Slowest relaxation of a stirred mixture of 3 species

N particles react by
A + B ⇌ 2C, k = 1 forward, 1 back
A + C ⇌ 2B, k = 1 forward, 1 back
A + C ⇌ B + C, k = 1 forward, 1 back
A + C ⇌ 2C, k = 1 forward, 1 back
at rates k·nn′/N, or k·n(n − 1)/N for like reactants. Bound the master equation's least nonzero decay rate Δ, over all compositions, as N → ∞.

All bounds are rounded outwards (lower ones down, upper ones up). The percentage width comes from the printed bounds.

Write dp/dt = −Hp/N. Detailed balance holds at A:B:C = 1:1:1, so H is similar to a sum of positive terms hᵢⱼ, one for each pair of particles. Two particles: H = [[1,0,0,0,−2], [0,3,−2,−1,−2], [0,−1,2,0,0], [0,−1,0,1,0], [−1,−1,0,0,4]] on AB,AC,BB,BC,CC; and H = 0 on any other pair. So a pair term has norm at most 5.562.

Upper bounds. The fractions obey a′ = −ab − 3ac + b² + bc + 2c², b′ = −ab + 3ac − 2b² − bc + c², c′ = 2ab + b² − 3c². Near an equilibrium, linear observables are eigenfunctions up to an error of order 1/√N, so each nonzero eigenvalue x of the linearized dynamics is at least Δ. Among the species present, its matrix is minus the Jacobian. For absent species it is instead minus the rate matrix of one such particle in that background, which counts as lost when a reaction leaves two of them. For example, by composition A:B:C,
1:0:0 has [[0,0,0], [0,1,0], [0,0,3]], x(x − 1)(x − 3) = 0, so Δ ≤ 1.
1:1:1 has [[4,−2,−2], [−2,6,−4], [−2,−4,6]]/3, x(x − 2)(3x − 10) = 0, so Δ ≤ 2.

Lower bounds. H² sums products of pair terms that coincide (≥ 0), share one particle (T) or are disjoint (R ≥ 0). If T + tR ≥ κH for n particles and some fixed t, averaging over the n-subsets of N particles gives T + tR(n − 3)/(N − 3) ≥ κH(N − 2)/(n − 2). For large N the left side is at most H², so Δ ≥ κ/(n − 2). For n = 3, κ is the least generalized eigenvalue away from the zero mode. On the class of connected states on which H acts:
AAB,AAC,ABB,ABC,ACC,BBB,BBC,BCC,CCC: H = [[2,0,0,0,−2,0,0,0,0], [0,6,−2,−1,−2,0,0,0,0], [0,−2,4,0,0,0,0,−2,0], [0,−2,0,5,0,−6,−2,−2,−6], [−2,−2,0,0,10,0,−2,−2,−6], [0,0,0,−1,0,6,0,0,0], [0,0,0,−1,−2,0,4,0,0], [0,0,−2,−1,−2,0,0,6,0], [0,0,0,−1,−2,0,0,0,12]], T = [[2,0,0,0,−14,0,4,4,12], [0,18,−10,−7,−18,6,6,10,18], [0,−10,12,1,6,0,0,−10,0], [0,−14,2,24,18,−36,−10,−8,−72], [−14,−18,6,9,80,0,−18,−24,−90], [0,2,0,−6,0,24,0,0,6], [4,6,0,−5,−18,0,12,2,12], [4,10,−10,−4,−24,0,2,22,12], [4,6,0,−12,−30,6,4,4,102]], 96κ⁸ − 2716κ⁷ + 29717κ⁶ − 161914κ⁵ + 458977κ⁴ − 596000κ³ + 65128κ² + 559144κ − 356124 = 0, κ = −0.8857
That proves nothing.

Lower bounds on Δ as n grows. Knabe's version uses only the n-particle gap ε and the pair term's norm, and the other columns are κ/(n − 2):
n | largest matrix | gap ε of H ≥ | Knabe (ε − 5.562)/(n − 2) | t = 0 | t = 1 | t = 100 | seconds
3 | 9 | 1.707 | none | fails (≈ −0.89) | fails (≈ −0.89) | fails (≈ −0.89) | 0.01
4 | 14 | 2.679 | none | fails (≈ −0.41) | fails (≈ −0.23) | 0.351 | 0.02
5 | 20 | 3.602 | none | fails (≈ −0.18) | 0.0728 | 0.703 | 0.02
7 | 35 | 5.498 | none | 0.0721 | 0.407 | 0.949 | 0.03
10 | 65 | 8.505 | 0.367 | 0.241 | 0.657 | 0.9924 | 0.03
15 | 135 | 13.55 | 0.614 | 0.351 | 0.805 | 0.9965 | 0.09
25 | 350 | 23.57 | 0.782 | 0.419 | 0.893 | 0.9981 | 0.6

So 0.9981 ≤ Δ ≤ 1, a width of 0.19% of the upper bound. A worst state (uncertified) at n = 25, t = 100 has mean composition 96:4:≈0%, against 100:0:0% for the best equilibrium above.